Barta and Temple with polynomials for a linear-plus-quadratic potential in a ball

(a) A particle in the unit ball, with ψ = 0 on the boundary, has H = −∇² + V with V = −2r − 2r² (ħ²/2m = 1). E₀ is its lowest energy. Enclose E₀.
(b) As in (a), with V = −12r − 2r².

Bounds are rounded outwards (lower ones down, upper ones up), the second level without V is rounded down, and energy variances are rounded up. Gaps and percentages come from the rounded numbers as printed.

(a) The ground state has no node, so work among radial states. Here ∇²ψ = ψ″ + 2ψ′/r, with weight r².

If ψ > 0 inside, Barta's inequality gives E₀ ≥ inf U, where U = Hψ/ψ.

For ψ = (1 − r)(1 + 2r/7) = 1 − 5r/7 − 2r²/7, Hψ = 10/(7r) + 12/7 − 2r − 4r²/7 + 2r³ + 4r⁴/7, and
  r(1 − r)(7 + 2r)(U − 13/2) = 10 − 67r/2 + 37r²/2 + 9r³ + 14r⁴ + 4r⁵ = (r − 1/2)²(40 + 26r + 18r² + 4r³) ≥ 0
so E₀ ≥ 13/2 = 6.5.

For ψ = (1 − r)(1 + r − 4r²/5) = 1 − 9r²/5 + 4r³/5, Hψ = 54/5 − 58r/5 − 2r² + 18r³/5 + 2r⁴ − 8r⁵/5, and
  (1 − r)(5 + 5r − 4r²)(U − 61/8) = 127/8 − 58r + 469r²/8 − 25r³/2 + 10r⁴ − 8r⁵ = (r − 1/2)²[(1 − r)(29/2 + 6r + 8r²) + 591/88] + (625/22)(r − 61/100)² ≥ 0
so E₀ ≥ 61/8 = 7.625.

Without V the second level of this sector is 4π² > 39. As
  V + 4 = 4 − 2r − 2r² = (1 − r)(4 + 2r) ≥ 0
H's second level is E₁ ≥ 39 − 4 = 35 = ρ. If E₁ ≥ ρ, then (H − E₀)(H − ρ) ≥ 0, so a state of mean energy η < ρ and variance σ² gives Temple's bounds η − σ²/(ρ − η) ≤ E₀ ≤ η.

For ψ = 1 − 2r² + r³, (H − 8)ψ = 4 − 14r + 14r² − 4r³ + 2r⁴ − 2r⁵. Averaging over the normalized measure, ⟨rⁿ⟩ = 3/(n + 3). Then
  ‖ψ‖² = ⟨1 − 4r² + 2r³ + 4r⁴ − 4r⁵ + r⁶⟩ = 1 − 12/5 + 1 + 12/7 − 3/2 + 1/3 = 31/210
  (ψ, (H − 8)ψ) = ⟨4 − 14r + 6r² + 28r³ − 40r⁴ + 20r⁵ − 8r⁶ + 6r⁷ − 2r⁸⟩ = 4 − 21/2 + 18/5 + 14 − 120/7 + 15/2 − 8/3 + 9/5 − 6/11 = 52/1155
  ‖(H − 8)ψ‖² = ⟨16 − 112r + 308r² − 424r³ + 324r⁴ − 184r⁵ + 128r⁶ − 72r⁷ + 20r⁸ − 8r⁹ + 4r¹⁰⟩ = 16 − 84 + 924/5 − 212 + 972/7 − 69 + 128/3 − 108/5 + 60/11 − 2 + 12/13 = 1523/15015
so η = 8 + (52/1155)/(31/210) = 2832/341 and σ² = (1523/15015)/(31/210) − (104/341)² < 0.595. Thus E₀ ≥ 2832/341 − 0.595/(35 − 2832/341) > 8.2826.

So 8.2826 ≤ E₀ ≤ 8.3050, a gap of 0.23% of the kinetic energy (9.89). Numerically (uncertified) E₀ ≈ 8.28655. On the same scale the lower bounds 6.5000, 7.6250 and 8.2826 miss it by 18%, 6.7% and 0.040%, and the upper by 0.19%.

(b) For ψ = (1 − r)(1 + r) = 1 − r², Hψ = 6 − 12r − 2r² + 12r³ + 2r⁴, and
  (1 − r)(1 + r)(U − 5/4) = 19/4 − 12r − 3r²/4 + 12r³ + 2r⁴ = r(r − 1/2)²(14 + 2r) + (51/4)(r − 31/51)² + 2/51 ≥ 0
so E₀ ≥ 5/4 = 1.25.

As
  V + 14 = 14 − 12r − 2r² = (1 − r)(14 + 2r) ≥ 0
H's second level is E₁ ≥ 39 − 14 = 25 = ρ.

For ψ = 1 + r/2 − 5r²/2 + r³, (H − 3)ψ = −1/r + 12 − 51r/2 − r²/2 + 26r³ − 7r⁴ − 2r⁵. Averaging over the normalized measure, ⟨rⁿ⟩ = 3/(n + 3). Then
  ‖ψ‖² = ⟨1 + r − 19r²/4 − r³/2 + 29r⁴/4 − 5r⁵ + r⁶⟩ = 1 + 3/4 − 57/20 − 1/4 + 87/28 − 15/8 + 1/3 = 181/840
  (ψ, (H − 3)ψ) = ⟨−1/r + 23/2 − 17r − 177r²/4 + 203r³/2 − 73r⁴/4 − 71r⁵ + 85r⁶/2 − 2r⁷ − 2r⁸⟩ = −3/2 + 23/2 − 51/4 − 531/20 + 203/4 − 219/28 − 213/8 + 85/6 − 3/5 − 6/11 = 229/9240
  ‖(H − 3)ψ‖² = ⟨1/r² − 24/r + 195 − 611r + 2345r²/4 + 1327r³/2 − 5959r⁴/4 + 283r⁵ + 785r⁶ − 362r⁷ − 55r⁸ + 28r⁹ + 4r¹⁰⟩ = 3 − 36 + 195 − 1833/4 + 1407/4 + 1327/4 − 17877/28 + 849/8 + 785/3 − 543/5 − 15 + 7 + 12/13 = 9833/10920
so η = 3 + (229/9240)/(181/840) = 6202/1991 and σ² = (9833/10920)/(181/840) − (229/1991)² < 4.17. Thus E₀ ≥ 6202/1991 − 4.17/(25 − 6202/1991) > 2.924.

So 2.924 ≤ E₀ ≤ 3.116, a gap of 1.9% of the kinetic energy (10.1). Numerically (uncertified) E₀ ≈ 3.0889. On the same scale the lower bounds 1.250 and 2.924 miss it by 18% and 1.6%, and the upper by 0.27%.